A waveguide of width 5 with two bulges

x | 0 | 6 | 10 | 16 | 18 | 24
ceiling | 5 | 6 | 6 | 4 | 6 | 3
floor | 0 | −1 | −3 | −4 | −3 | −2

Two hard walls run straight between these heights, and level beyond them. Bound the eigenvalues λₙ of −∇² below the continuum.

Bounds are rounded outwards (lower ones down, upper ones up), and all levels with the potential V are rounded down. Gaps and percentages come from the printed numbers.

The continuum's edge is π²/25 = 0.3947842. A cross-section of width w costs at least V = π²/w², so the lowest level of −f″ + Vf is a lower bound. Trial states f(x) times the local transverse ground state instead see W = V + (π²(a² + ab + b²)/3 + (a − b)²/4)/w², where a and b are the floor's and ceiling's slopes. So every level of −f″ + Wf is an upper bound (Born–Huang).

x | w | a, b | Ww²
0 to 6 | 5 to 7 | −1/6, 1/6 | 109π²/108 + 1/36 = 9.989
6 to 10 | 7 to 9 | −1/2, 0 | 13π²/12 + 1/16 = 10.75
10 to 16 | 9 to 8 | −1/6, −1/3 | 115π²/108 + 1/144 = 10.52
16 to 18 | 8 to 9 | 1/2, 1 | 19π²/12 + 1/16 = 15.69
18 to 24 | 9 to 5 | 1/6, −1/2 | 115π²/108 + 1/9 = 10.62

At the energy edge − κ², the solution that decays on the left starts with f′/f = κ. By Sturm, a level lies lower exactly if f has a node or ends with f′/f < −κ. In unit steps, integrate with each step's least V at κ = 0.49, and with its largest W at κ = 0.45. The integration carries unrounded values.

to x | w there | least V | f′/f | largest W | f′/f
1 | 16/3 | 0.347 | 0.459 | 0.400 | 0.453
2 | 17/3 | 0.307 | 0.421 | 0.351 | 0.422
3 | 6 | 0.274 | 0.381 | 0.311 | 0.382
4 | 19/3 | 0.246 | 0.343 | 0.277 | 0.339
5 | 20/3 | 0.222 | 0.306 | 0.249 | 0.296
6 | 7 | 0.201 | 0.271 | 0.225 | 0.254
7 | 15/2 | 0.175 | 0.230 | 0.219 | 0.224
8 | 8 | 0.154 | 0.186 | 0.191 | 0.182
9 | 17/2 | 0.137 | 0.142 | 0.168 | 0.133
10 | 9 | 0.122 | 0.095 | 0.149 | 0.079
11 | 53/6 | 0.122 | 0.056 | 0.135 | 0.019
12 | 26/3 | 0.126 | 0.026 | 0.140 | −0.034
13 | 17/2 | 0.131 | 0.003 | 0.146 | −0.084
14 | 25/3 | 0.137 | −0.015 | 0.151 | −0.138
15 | 49/6 | 0.142 | −0.028 | 0.158 | −0.201
16 | 8 | 0.148 | −0.036 | 0.164 | −0.287
17 | 17/2 | 0.137 | −0.056 | 0.245 | −0.327
18 | 9 | 0.122 | −0.095 | 0.217 | −0.448
19 | 25/3 | 0.122 | −0.142 | 0.153 | −0.893
20 | 23/3 | 0.142 | −0.180 | 0.181 | −8.7
21 | 7 | 0.168 | −0.204 | 0.217 | node
22 | 19/3 | 0.201 | −0.197 | 0.265 | –
23 | 17/3 | 0.246 | −0.134 | 0.331 | –
24 | 5 | 0.307 | 0.013 | 0.425 | –

The first ends above −0.49 with no node, so no level is below 0.1546. The second has a node, so λ₁ ≤ 0.1923. These and finer steps give these levels, where with V only the first is a bound:

step | levels with V | with W
1 | 0.1566, 0.2205, 0.3067, 0.3816 | 0.1870, 0.2663, 0.3416
1/4 | 0.1609, 0.2279, 0.3153, 0.38850 | 0.1818, 0.2559, 0.3312
1/32 | 0.1622, 0.2303, 0.3179, 0.39029 | 0.1803, 0.2530, 0.3283

Cutting off a lead 1.5 widths down with a Robin wall of coefficient κ leaves a tail that costs at least its threshold minus κ². So λₙ is at least the smaller of that and the cut region's n-th level, which finite elements bound by Lehmann–Goerisch. The same functions, with tails that decay at the rate κ, give upper bounds. Binding is the edge minus the upper bound.

n | κ | lower | upper | binding/edge | gap/binding
1 | 0.4711 | 0.172788 | 0.172789 | 56.2% | 0.00045%
2 | 0.3921 | 0.240960 | 0.240961 | 39.0% | 0.00065%
3 | 0.2698 | 0.321925 | 0.321926 | 18.5% | 0.0014%
4 | 0.04653 | 0.3926160 | 0.3926176 | 0.55% | 0.074%

Neumann cuts at x = 0 and 24 leave level 5 at or above 0.4895, so exactly four levels lie below the edge. Of the binding energies of the first four, in steps of 1/32, V gives 105%, 107%, 106% and 207%, and W gives 97%, 92%, 91% and nothing.